Band bottom of a rectangular array of quantum dots with plane group pg

A particle in the infinite continuum has H = −∇²/(4π²) + V. The cell is spanned by perpendicular vectors of lengths 1 and 0.8. With centres in fractional coordinates, V = −2.5 in discs of radius 0.09 centred at (0.2, 0.8) and (0.8, 0.3); V = −5 in discs of radius 0.19 centred at (1/2, 0) and (1/2, 1/2); and V = 0 elsewhere. Bound its least energy E₀.

Bounds are rounded outwards (lower ones down, upper ones up), and each term in a sum's upper bound is rounded up. Percentage widths come from the printed numbers.

The discs fill f = 2×π×0.09²/0.8 ≈ 0.06362 and 2×π×0.19²/0.8 ≈ 0.2835 of the cell. So ⟨V⟩ ≈ −1.577, its variance is σ² ≈ 5.000, and −5 ≤ E₀ ≤ −1.57. Wave vectors are listed in the reciprocal basis, so exp(2πi G·r) is periodic for integers G = (h, j), and |G|² = h² + 1.5625j². The ground state is periodic, and every wave but the constant has kinetic energy t = |G|² ≥ 1. Temple's bound fails, since 1 − 5 doesn't exceed ⟨V⟩. Capping all those t at 1 lowers H to 1 + V minus the projector on the constant. So E is a lower bound if 1 + V − E is positive, with harmonic mean at least 1. At E = −4.34 that mean is 1/(0.06362/2.84 + 0.2835/0.34 + 0.65288/5.34) ≈ 1.022.

The Fourier coefficients are V(G) = Σ V f F S, where F = 2J₁(x)/x at x = 2π|G| × radius, and S is the mean of exp(−2πi G·r) over the centres. Let w sum |V(G)|² over a set of equivalent G, so that by Parseval the w total σ². Among the first shells, it vanishes for (0, 1). Off the constant, H ≥ t − 5, so by the Schur complement any E below −4 with Σ w/(t − 5 − E) ≤ ⟨V⟩ − E is a lower bound. Try E = −4.88, with F and w calculated from unrounded values:

G | count | t | x | F | S | w | w/(t − 0.12) ≤
(1, 0) | 2 | 1 | 0.57, 1.19 | 0.961, 0.832 | 0.309, −1 | 2.565 | 2.915
(1, 1) | 4 | 2.5625 | 0.91, 1.91 | 0.901, 0.608 | 0.905 − 0.294i, 0 | 0.0743 | 0.031
(2, 0) | 2 | 4 | 1.13, 2.39 | 0.848, 0.438 | −0.809, 1 | 0.5236 | 0.135
(2, 1) | 4 | 5.5625 | 1.33, 2.82 | 0.794, 0.287 | 0.559 − 0.182i, 0 | 0.0220 | 0.005
(0, 2) | 2 | 6.25 | 1.41, 2.98 | 0.770, 0.231 | −0.809 + 0.588i, 1 | 0.115 | 0.019
(1, 2) | 4 | 7.25 | 1.52, 3.21 | 0.737, 0.159 | −0.25 + 0.182i, −1 | 0.2613 | 0.037
(3, 0) | 2 | 9 | 1.70, 3.58 | 0.681, 0.058 | −0.809, −1 | 0.0574 | 0.007

The remaining 1.38, or 28% of σ², has t ≥ 10.25 and adds at most 0.137. The total, 3.286, is under ⟨V⟩ − E ≥ 3.303, so E₀ ≥ −4.88, which is worse than −4.34.

Now keep all waves below t = Λ, and write [g] for a function's matrix in them. Schur's bound subtracts ([V²] − [V]²)/(Λ − 5 − E) from [V]. Capping the kinetic energy at Λ replaces [V] by [1/(Λ + V − E)]⁻¹ − Λ + E, since a positive g is at least [1/g]⁻¹. Either way, E is a lower bound if t plus that matrix has no eigenvalue below E.

waves | Λ | Ritz (upper) | Schur | capped | width/(⟨V⟩ − E₀) | time
1 | 1 | −1.57 | −5.34 | −4.34 | 146% | 4 ms
9 | 4 | −2.95 | −4.45 | −3.79 | 44% | 4 ms
23 | 10.25 | −3.43 | −3.63 | −3.58 | 7.9% | 5 ms
71 | 29 | −3.459 | −3.500 | −3.496 | 2.0% | 16 ms
199 | 80.6 | −3.4679 | −3.4769 | −3.4766 | 0.46% | 0.1 s
603 | 239 | −3.4704 | −3.4721 | −3.4721 | 0.090% | 2.2 s

So −3.4721 ≤ E₀ ≤ −3.4704. From 71 waves on, the width falls about as Λ^−1.5. The Ritz state has kinetic energy 0.81, and 0.55% and 85% of its weight in the two sets of discs, which fill 6.4% and 28%.

Second-order perturbation theory has Σw/t ≈ 2.565 + 0.029 + 0.131 + 0.004 + 0.018 + 0.036 + 0.006, plus at most 0.135. Its energy, in [−4.51, −4.36], is provably too low.

At other strengths:

V scaled by | ⟨V⟩ | capped, one wave | E₀ from 199 waves
−1 | 1.58 | 0.29 | [0.505, 0.508]
0.25 | −0.39 | −0.75 | [−0.582, −0.580]
1 | −1.58 | −4.34 | [−3.4766, −3.4679]
4 | −6.31 | −19.30 | [−17.481, −17.423]